A sum of squares for two coupled anharmonic coordinates

(a) A particle in two dimensions has H = −∇² + V with V = 9y⁴ − xy²/4 + x²/4 + y²/2 (ħ²/2m = 1). E₀ is its lowest energy. Enclose E₀ between a sum of squares and a Gaussian.
(b) As in (a), with V = 9y⁴ − xy²/4 + x² + y²/2.
(c) As in (a), with V = 9y⁴ − xy²/4 + 4x² + y²/2.

Bounds are rounded outwards (lower ones down, upper ones up). Gaps and percentages come from the rounded numbers as printed.

(a) For any real vector field W, H = ΣAᵢ†Aᵢ + U with Aᵢ = ∂ᵢ + Wᵢ and U = V + div W − |W|². So E₀ ≥ min U.

W = (5x/12, 5y/12) has div W = 5/6 and |W|² = 25x²/144 + 25y²/144, so
  U = 9y⁴ − xy²/4 + 11x²/144 + 47y²/144 + 5/6
    = 9(y² − x/72 − 1/162)² + (43/576)(x − 4/387)² + 7y²/16 + 52223/62694
and E₀ ≥ 52223/62694 > 0.832.

W = (5x/12, 13y/6) has div W = 31/12 and |W|² = 25x²/144 + 169y²/36, so
  U = 9y⁴ − xy²/4 + 11x²/144 − 151y²/36 + 31/12
    = 9(y² − x/72 − 77/324)² + (43/576)(x − 154/387)² + y²/12 + 64675/31347
and E₀ ≥ 64675/31347 > 2.063.

W = (x/2 − y²/4, 2y) has div W = 5/2 and |W|² = y⁴/16 − xy²/4 + x²/4 + 4y², so
  U = 143y⁴/16 − 7y²/2 + 5/2
    = (143/16)(y² − 28/143)² + 617/286
and E₀ ≥ 617/286 > 2.157.

Upper bound. Let ψ² be Gaussian with variances (α, β) and mean (x₀, 0), so that its kinetic energy is 1/(4α) + 1/(4β). Here ⟨V⟩ = 27β² − x₀β/4 + x₀²/4 + α/4 + β/2. With α = 1, β = 1/6 and x₀ = 1/6, E₀ ≤ (1/4 + 3/2) + (3/4 − 1/144 + 37/144 + 1/12) = 17/6 < 2.834.

So 2.157 ≤ E₀ ≤ 2.834, a gap of 24% of the zero-point energy. Numerically (uncertified) E₀ ≈ 2.7897. On the same scale the lower bounds 0.832, 2.063 and 2.157 miss it by 70%, 26% and 23%, and the upper by 1.6%.

(b) W = (11x/12, 13y/6) has div W = 37/12 and |W|² = 121x²/144 + 169y²/36, so
  U = 9y⁴ − xy²/4 + 23x²/144 − 151y²/36 + 37/12
    = 9(y² − x/72 − 77/324)² + (91/576)(x − 22/117)² + y²/12 + 48701/18954
and E₀ ≥ 48701/18954 > 2.569.

W = (19x/20 − 13/400, 43y/20) has div W = 31/10 and |W|² = 361x²/400 + 1849y²/400 − 247x/4000 + 169/160000, so
  U = 9y⁴ − xy²/4 + 39x²/400 − 1649y²/400 + 247x/4000 + 495831/160000
    = 9(y² − x/72 − 37/160)² + (1379/14400)(x + 81/3940)² + y²/25 + 51567/19700
and E₀ ≥ 51567/19700 > 2.617.

Upper bound. Here ⟨V⟩ = 27β² − x₀β/4 + x₀² + α + β/2. With α = 1/2, β = 1/6 and x₀ = 0, E₀ ≤ (1/2 + 3/2) + (3/4 + 1/2 + 1/12) = 10/3 < 3.334.

So 2.617 ≤ E₀ ≤ 3.334, a gap of 22% of the zero-point energy. Numerically (uncertified) E₀ ≈ 3.2912. On the same scale the lower bounds 2.569 and 2.617 miss it by 22% and 20%, and the upper by 1.3%.

(c) W = (23x/12, 13y/6) has div W = 49/12 and |W|² = 529x²/144 + 169y²/36, so
  U = 9y⁴ − xy²/4 + 47x²/144 − 151y²/36 + 49/12
    = 9(y² − x/72 − 77/324)² + (187/576)(x − 14/153)² + y²/12 + 88543/24786
and E₀ ≥ 88543/24786 > 3.572.

Upper bound. Here ⟨V⟩ = 27β² − x₀β/4 + 4x₀² + 4α + β/2. With α = 1/4, β = 1/6 and x₀ = 0, E₀ ≤ (1 + 3/2) + (3/4 + 1 + 1/12) = 13/3 < 4.334.

So 3.572 ≤ E₀ ≤ 4.334, a gap of 18% of the zero-point energy. Numerically (uncertified) E₀ ≈ 4.2916. On the same scale the lower bound misses it by 17%, and the upper by 0.99%.